Envelope bounds from Coulomb and oscillator tangents

(a) A particle in three dimensions has H = −∇² + V with V = r/2 − 1/√r (ħ²/2m = 1). E(n, ℓ) is the level with n radial nodes and angular momentum ℓ. Enclose E(0, 0), E(0, 2) and E(1, 2).
(b) As in (a), with V = r − 1/√r.
(c) As in (a), with V = 4r − 1/√r.

Bounds are rounded outwards (lower ones down, upper ones up). Percentage gaps come from the rounded numbers as printed.

(a) Here V′ = 1/2 + 1/(2r^(3/2)), and
  (r²V′)′ = r + 1/(4√r) ≥ 0
  (V′/r)′ = −1/(2r²) − 5/(4r^(7/2)) ≤ 0
So V is convex in −1/r and concave in r². It lies above each tangent A − Z/r, with levels A − Z²/(2n + 2ℓ + 2)², and below each tangent B + ω²r², with levels B + ω(4n + 2ℓ + 3).

E(0, 0). The best Coulomb contact solves r³V′ = 2, near r = 1.35. At r = 36/25, Z = r²V′ = 1023/625 and A = V + rV′ = 307/300, so E ≥ 307/300 − (1023/1250)² > 0.35. For the oscillator r³V′ = 9/2 near 1.86. At r = 16/9, ω² = V′/(2r) = 819/4096 and B = V − rV′/2 = −71/144, so E ≤ −71/144 + 3√(819/4096) = 9√91/64 − 71/144 < 0.85.

E(0, 2). The best Coulomb contact solves r³V′ = 18, near r = 3.12. At r = 49/16, Z = r²V′ = 2849/512 and A = V + rV′ = 311/112, so E ≥ 311/112 − (2849/3072)² > 1.91. For the oscillator r³V′ = 49/2 near 3.49. At r = 81/25, ω² = V′/(2r) = 10675/118098 and B = V − rV′/2 = 26/225, so E ≤ 26/225 + 7√(10675/118098) < 2.23.

E(1, 2). The best Coulomb contact solves r³V′ = 32, near r = 3.84. At r = 4, Z = r²V′ = 9 and A = V + rV′ = 15/4, so E ≥ 15/4 − (9/8)² = 159/64 > 2.48. For the oscillator r³V′ = 121/2 near 4.80. At r = 81/16, ω² = V′/(2r) = 3172/59049 and B = V − rV′/2 = 409/576, so E ≤ 409/576 + 11√(3172/59049) < 3.26.

The bounds, and their gap as a share of the state's kinetic energy, are
level | lower | upper | numerical (uncertified) | kinetic energy (uncertified) | gap
E(0, 0) | 0.35 | 0.85 | 0.662 | 0.641 | 78%
E(0, 2) | 1.91 | 2.23 | 2.121 | 0.988 | 32%
E(1, 2) | 2.48 | 3.26 | 3.046 | 1.27 | 61%

(b) Here V′ = 1 + 1/(2r^(3/2)), and
  (r²V′)′ = 2r + 1/(4√r) ≥ 0
  (V′/r)′ = −1/r² − 5/(4r^(7/2)) ≤ 0
So V is convex in −1/r and concave in r².

E(0, 0). The best Coulomb contact solves r³V′ = 2, near r = 1.12. At r = 121/100, Z = r²V′ = 20141/10000 and A = V + rV′ = 1081/550, so E ≥ 1081/550 − (20141/20000)² > 0.95. For the oscillator r³V′ = 9/2 near 1.53. At r = 25/16, ω² = V′/(2r) = 1256/3125 and B = V − rV′/2 = −7/32, so E ≤ −7/32 + 3√(1256/3125) < 1.69.

E(0, 2). The best Coulomb contact solves r³V′ = 18, near r = 2.52. At r = 64/25, Z = r²V′ = 4596/625 and A = V + rV′ = 1923/400, so E ≥ 1923/400 − (766/625)² > 3.30. For the oscillator r³V′ = 49/2 near 2.81. At r = 25/9, ω² = V′/(2r) = 2493/12500 and B = V − rV′/2 = 23/36, so E ≤ 23/36 + 7√(2493/12500) < 3.77.

E(1, 2). The best Coulomb contact solves r³V′ = 32, near r = 3.08. At r = 49/16, Z = r²V′ = 2625/256 and A = V + rV′ = 327/56, so E ≥ 327/56 − (2625/2048)² > 4.19. For the oscillator r³V′ = 121/2 near 3.84. At r = 4, ω² = V′/(2r) = 17/128 and B = V − rV′/2 = 11/8, so E ≤ 11/8 + 11√(17/128) = 11/8 + 11√34/16 < 5.39.

The bounds, and their gap as a share of the state's kinetic energy, are
level | lower | upper | numerical (uncertified) | kinetic energy (uncertified) | gap
E(0, 0) | 0.95 | 1.69 | 1.438 | 0.941 | 79%
E(0, 2) | 3.30 | 3.77 | 3.628 | 1.52 | 31%
E(1, 2) | 4.19 | 5.39 | 5.069 | 1.97 | 61%

(c) Here V′ = 4 + 1/(2r^(3/2)), and
  (r²V′)′ = 8r + 1/(4√r) ≥ 0
  (V′/r)′ = −4/r² − 5/(4r^(7/2)) ≤ 0
So V is convex in −1/r and concave in r².

E(0, 0). The best Coulomb contact solves r³V′ = 2, near r = 0.748. At r = 25/36, Z = r²V′ = 190/81 and A = V + rV′ = 223/45, so E ≥ 223/45 − (95/81)² > 3.58. For the oscillator r³V′ = 9/2 near 1.00. At r = 1, ω² = V′/(2r) = 9/4 and B = V − rV′/2 = 3/4, so E ≤ 3/4 + 3√(9/4) = 21/4 = 5.25.

E(0, 2). The best Coulomb contact solves r³V′ = 18, near r = 1.62. At r = 25/16, Z = r²V′ = 665/64 and A = V + rV′ = 121/10, so E ≥ 121/10 − (665/384)² > 9.10. For the oscillator r³V′ = 49/2 near 1.80. At r = 16/9, ω² = V′/(2r) = 4851/4096 and B = V − rV′/2 = 377/144, so E ≤ 377/144 + 7√(4851/4096) < 10.24.

E(1, 2). The best Coulomb contact solves r³V′ = 32, near r = 1.97. At r = 49/25, Z = r²V′ = 20083/1250 and A = V + rV′ = 5363/350, so E ≥ 5363/350 − (20083/10000)² > 11.28. For the oscillator r³V′ = 121/2 near 2.45. At r = 9/4, ω² = V′/(2r) = 224/243 and B = V − rV′/2 = 11/3, so E ≤ 11/3 + 11√(224/243) = 11/3 + 44√42/27 < 14.23.

The bounds, and their gap as a share of the state's kinetic energy, are
level | lower | upper | numerical (uncertified) | kinetic energy (uncertified) | gap
E(0, 0) | 3.58 | 5.25 | 4.772 | 2.16 | 77%
E(0, 2) | 9.10 | 10.24 | 9.926 | 3.70 | 31%
E(1, 2) | 11.28 | 14.23 | 13.482 | 4.85 | 61%